Ising model on the stacked triangular lattice, with J₁, J₂, J₃′, J₄, J₅ and h

The infinite stacked triangular lattice consists of the integer points (x, y, z), with metric R² = x² + xy + y² + 2z². Each site has a spin σ = ±1, and H = Σ J σᵢσⱼ − Σ h σᵢ, counting each pair once, with couplings labelled by symmetry class.

class | R² | example | pairs per site
1 | 1 | (0,0,0) to (1,0,0) | 3
2 | 2 | (0,0,0) to (0,0,1) | 1
3′ | 3 | (0,0,0) to (1,1,0), Δz = 0 | 3
4 | 4 | (0,0,0) to (2,0,0) | 3
5 | 5 | (0,0,0) to (1,1,1) | 6

Bound the ground-state energy per site, E₀, for (J₁, J₂, J₃′, J₄, J₅, h) = (3, −3, 3, 3, −1, 34), (6, 1, 2, 1, 1, 40) and (10, 3, 6, 5, 4, 143).

With spatial averages M = ⟨σ⟩ and C = ⟨σᵢσⱼ⟩, the energy per site is E = 3J₁C₁ + J₂C₂ + 3J₃′C₃′ + 3J₄C₄ + 6J₅C₅ − hM. An inequality that holds in every state of a small cluster can be averaged over all the cluster's symmetry images. That makes it a linear constraint on these moments in any configuration, periodic or not. Below, a, b, c, … are the values on a cluster's sites, in order, and brackets give the classes of their pairs. Each step adds a constraint that the last optimum violates, and minimizes E again. The steps were picked from a wider search, with the final certificate known.

For (3, −3, 3, 3, −1, 34), E = −34M + 9C₁ − 3C₂ + 9C₃′ + 9C₄ − 6C₅. Term by term, E ≥ −70 at the moments (M, C₁, C₂, C₃′, C₄, C₅) = (1, −1, 1, −1, −1, 1).
On the pair a (0,0,0), b (2,0,0) [in class 4], L₁ = ⟨(1−a)(1−b)⟩ = 1 − 2M + C₄ ≥ 0. It was −2 at the last optimum; now linear programming gives E ≥ −52 at (1, −1, 1, −1, 1, 1).
On (0,0,0), (1,0,0) [in class 1], L₂ = ⟨(1−a)(1−b)⟩ = 1 − 2M + C₁ ≥ 0. It was −2; now E ≥ −36 at (0, −1, 1, −1, −1, 1).
On the right triangle a (0,0,0), b (1,1,0), c (0,0,1) [ac in class 2; ab in 3′; bc in 5], ⟨(a+b−c)²⟩ = 3 − 2C₂ + 2C₃′ − 2C₅ ≥ 1, as the sum is odd, so L₃ = 1 − C₂ + C₃′ − C₅ ≥ 0. It was −2; now E ≥ −30 at (0, −1, −1, −1, −1, 1).
On (0,1,0), (1,2,0), (2,0,1) [ab in 3′; ac, bc in 5], (a+b−c)² ≥ 1 gives L₄ = 1 + C₃′ − 2C₅ ≥ 0. It was −2; now E ≥ −27 at (0, −1, 0, −1, −1, 0).
On (0,0,0), (1,0,0), (0,1,0) [all pairs in class 1], (a+b+c)² ≥ 1 gives L₅ = 1 + 3C₁ ≥ 0. It was −2; now E ≥ −79/3 at (1/3, −1/3, 0, −1, −1/3, 0).
On (0,0,0), (1,1,0) [in class 3′], L₆ = ⟨(1−a)(1−b)⟩ = 1 − 2M + C₃′ ≥ 0. It was −2/3; now E ≥ −70/3 at (1/3, −1/3, 1/3, −1/3, −1/3, 1/3).
On a (2,−1,0), b (0,0,0), c (1,1,0), d (0,0,1), e (1,1,1) [bd, ce in 2; ab, ac, bc, de in 3′; ad, ae, be, cd in 5], ⟨(a+b+c−d−e)²⟩ = 5 − 4C₂ + 8C₃′ − 8C₅ ≥ 1, so L₇ = 1 − C₂ + 2C₃′ − 2C₅ ≥ 0. It was −2/3; now E ≥ −64/3 at (1/3, −1/3, 1, −1/3, −1/3, −1/3).
On a (0,0,0), b (1,0,0), c (2,0,0), d (0,1,0), e (1,1,0), f (0,2,0) [ab, ad, bc, bd, be, ce, de, df, ef in 1; ae, bf, cd in 3′; ac, af, cf in 4], ⟨(a+b+c+d+e+f−3)²⟩ = 15 − 36M + 18C₁ + 6C₃′ + 6C₄ ≥ 1, so L₈ = 7 − 18M + 9C₁ + 3C₃′ + 3C₄ ≥ 0. It was −4; now E ≥ −56/3 at (2/3, 1/3, 1, 1/3, 1/3, 1/3).
On the centred hexagon a (1,0,0), b (2,0,0), c (0,1,0), d (1,1,0), e (2,1,0), f (0,2,0), g (1,2,0) [ab, ac, ad, bd, be, cd, cf, de, df, dg, eg, fg in 1; ae, af, bc, bg, cg, ef in 3′; ag, bf, ce in 4], ⟨(a+b+c+d+e+f+g−4)²⟩ = 23 − 56M + 24C₁ + 12C₃′ + 6C₄ ≥ 1, so L₉ = 11 − 28M + 12C₁ + 6C₃′ + 3C₄ ≥ 0. It was −2/3; now E ≥ −92/5 at (3/5, 1/5, 1, 7/15, 1/5, 7/15).
The certificate is E + 92/5 = (36/5)L₁ + (12/5)L₂ + 3L₇ + (1/5)L₈ + (2/5)L₉, in which no term is negative. From above, a search of periodic cells suggests σ = −1 only where x − y ≡ 0 mod 5 (5-site cell). Per cell 6 of 15, 0 of 5, 4 of 15, 6 of 15 and 8 of 30 pairs are antiparallel, which matches the optimum, so E₀ = −92/5.
Relative to the ordering energy (a uniformly random configuration’s energy minus this one’s), 92/5, the gap went 280%, 183%, 96%, 63%, 47%, 43%, 27%, 16%, 1.4%, 0, and dropping one constraint reopens it to 64% (L₁), 3.9% (L₂), 5.1% (L₇), 1.4% (L₈) or 1.4% (L₉). The simpler choice of σ = −1 only where x − y ≡ 0 mod 3 (3-site cell) has moments (1/3, −1/3, 1, 1, −1/3, 1), so the certificate's nonzero term is L₉ = 8/3, and it lies (2/5)·(8/3) = 16/15 above the lower bound.

For (6, 1, 2, 1, 1, 40), E = −40M + 18C₁ + C₂ + 6C₃′ + 3C₄ + 6C₅. With L₁ to L₉, E ≥ −24 at (5/7, 3/7, −1, 3/7, 3/7, −1).
On (0,0,0), (1,1,1) [in class 5], L₁₀ = ⟨(1−a)(1−b)⟩ = 1 − 2M + C₅ ≥ 0. It was −10/7; now E ≥ −20 at (1/3, −1/3, −1, −1/9, 1, −1/3).
On (0,0,0), (0,0,1) [in class 2], L₁₁ = ⟨(1−a)(1−b)⟩ = 1 − 2M + C₂ ≥ 0. It was −2/3, but (0, −1/3, −1, −1, −1/3, −1) still reaches −20.
On a (1,−1,0), b (0,0,0), c (1,0,0), d (2,0,0), e (0,1,0), f (1,1,0) [ab, ac, bc, be, cd, ce, cf, df, ef in 1; ad, ae, bf, de in 3′; af, bd in 4], ⟨(a+b+c+d+e+f−3)²⟩ = 15 − 36M + 18C₁ + 8C₃′ + 4C₄ ≥ 1, so L₁₂ = 7 − 18M + 9C₁ + 4C₃′ + 2C₄ ≥ 0. It was −2/3; now E ≥ −19 at (0, −1/3, −1, −1, 0, −1).
On the sites of L₉, ⟨(a+b+c+2d+e+f+g−3)²⟩ = 19 − 48M + 36C₁ + 12C₃′ + 6C₄ ≥ 1, so L₁₃ = 3 − 8M + 6C₁ + 2C₃′ + C₄ ≥ 0. It was −1; now E ≥ −17 at (1/2, 0, 0, 0, 1, 0).
The certificate is E + 17 = (3/4)L₂ + (1/8)L₉ + 6L₁₀ + L₁₁ + (21/8)L₁₃. Take σ = −1 only where 2x + y + 2z ≡ 0 mod 4 (4-site cell). Per cell 6 of 12, 2 of 4, 4 of 12, 4 of 12 and 12 of 24 pairs are antiparallel, and the moments are (1/2, 0, 0, 1/3, 1/3, 0), so E₀ = −17.
Relative to the ordering energy, 17, the gap went 41%, 18%, 18%, 12%, 0, and dropping one constraint reopens it to 2.0% (L₂), 35% (L₁₀), 5.9% (L₁₁) or 12% (L₁₃). Dropping just L₉ costs nothing. The simpler choice of σ = −1 only where x − y − z ≡ 0 mod 3 (3-site cell) has moments (1/3, −1/3, −1/3, 1, −1/3, −1/3), so the certificate's nonzero term is L₉ = 8/3, and it lies (1/8)·(8/3) = 1/3 above the lower bound.

For (10, 3, 6, 5, 4, 143), E = −143M + 30C₁ + 3C₂ + 18C₃′ + 15C₄ + 24C₅. With L₁ to L₁₃, E ≥ −193/3 at (1/3, 1/9, −1/3, −1/3, −1/3, −1/3).
On a (2,0,0), b (0,1,0), c (1,2,0), d (2,0,1), e (0,1,1), f (1,2,1) [ad, be, cf in 2; ab, ac, bc, de, df, ef in 3′; ae, af, bd, bf, cd, ce in 5], ⟨(a+b+c+d+e+f−3)²⟩ = 15 − 36M + 6C₂ + 12C₃′ + 12C₅ ≥ 1, so L₁₄ = 7 − 18M + 3C₂ + 6C₃′ + 6C₅ ≥ 0. It was −4; now E ≥ −191/3 at (2/3, 7/18, 1/3, 1/3, 1/3, 1/3).
On a (2,−1,0), b (0,0,0), c (1,0,0), d (2,0,0), e (3,0,0), f (0,1,0), g (1,1,0), k (2,1,0), l (−1,2,0), m (0,2,0), o (1,2,0), p (2,2,0), r (0,3,0), s (1,1,1), add these lines, whose means follow the arrows:
  −5s − 6(a + b + e + l + p + r) − 12(c + d + f + k + m + o) − 13g → −126M
  2(cd + cf + cg + dg + dk + fg + fm + gk + gm + go + ko + mo) + ac + ad + bc + bf + de + ek + fl + kp + lm + mr + op + or → 36C₁
  gs → C₂
  2(ck + cm + df + do + fo + km) + ab + ae + ag + bg + bl + eg + ep + gl + gp + gr + lr + pr → 24C₃′
  2(co + dm + fk) + af + ak + bd + bm + ce + cl + dp + eo + fr + kr + lo + mp → 18C₄
  as + bs + es + ls + ps + rs → 6C₅
Over 2¹⁴ states the least sum is −53, so L₁₅ = 53 − 126M + 36C₁ + C₂ + 24C₃′ + 18C₄ + 6C₅ ≥ 0. It was −2/3; now E ≥ −317/5 at (3/5, 4/15, 1/5, 1/3, 1/5, 1/5).
On a cluster of 18 sites, optimized weights (not listed), checked on all 2¹⁸ states, give L₁₆ = 29 − 70M + 23C₁ + C₂ + 12C₃′ + 8C₄ + 5C₅ ≥ 0. It was −1/15; now E ≥ −3738/59 at (36/59, 17/59, 13/59, 1/3, 13/59, 13/59).
The certificate is E + 3738/59 = (273/118)L₁ + (2127/118)L₁₀ + (431/236)L₁₁ + (2/59)L₁₄ + (97/236)L₁₅ + (39/59)L₁₆. Take σ = −1 only where x + 2y − z ≡ 0 mod 5 (5-site cell). Per cell 6 of 15, 2 of 5, 4 of 15, 6 of 15 and 12 of 30 pairs are antiparallel, and the moments are (3/5, 1/5, 1/5, 7/15, 1/5, 1/5), so −3738/59 ≤ E₀ ≤ −63. The gap, (2/59)·(4/5) + (97/236)·(4/5) = 21/59, comes from L₁₄ = 4/5 and L₁₅ = 4/5. The search did not close it.
Relative to the ordering energy, 63, the gap went 2.1%, 1.1%, 0.63%, 0.56%, and dropping one constraint widens it to 2.8% (L₁), 23% (L₁₀), 1.3% (L₁₁), 0.72% (L₁₄), 0.94% (L₁₅) or 0.63% (L₁₆). The simpler choice of σ = −1 only where 2x + y + 2z ≡ 0 mod 4 (4-site cell) has moments (1/2, 0, 0, 1/3, 1/3, 0), so the certificate's nonzero terms are L₁ = 1/3, L₁₅ = 4 and L₁₆ = 2/3, and it lies (273/118)·(1/3) + (97/236)·4 + (39/59)·(2/3) = 337/118 above the lower bound.

The searches whose results were kept took 4 s.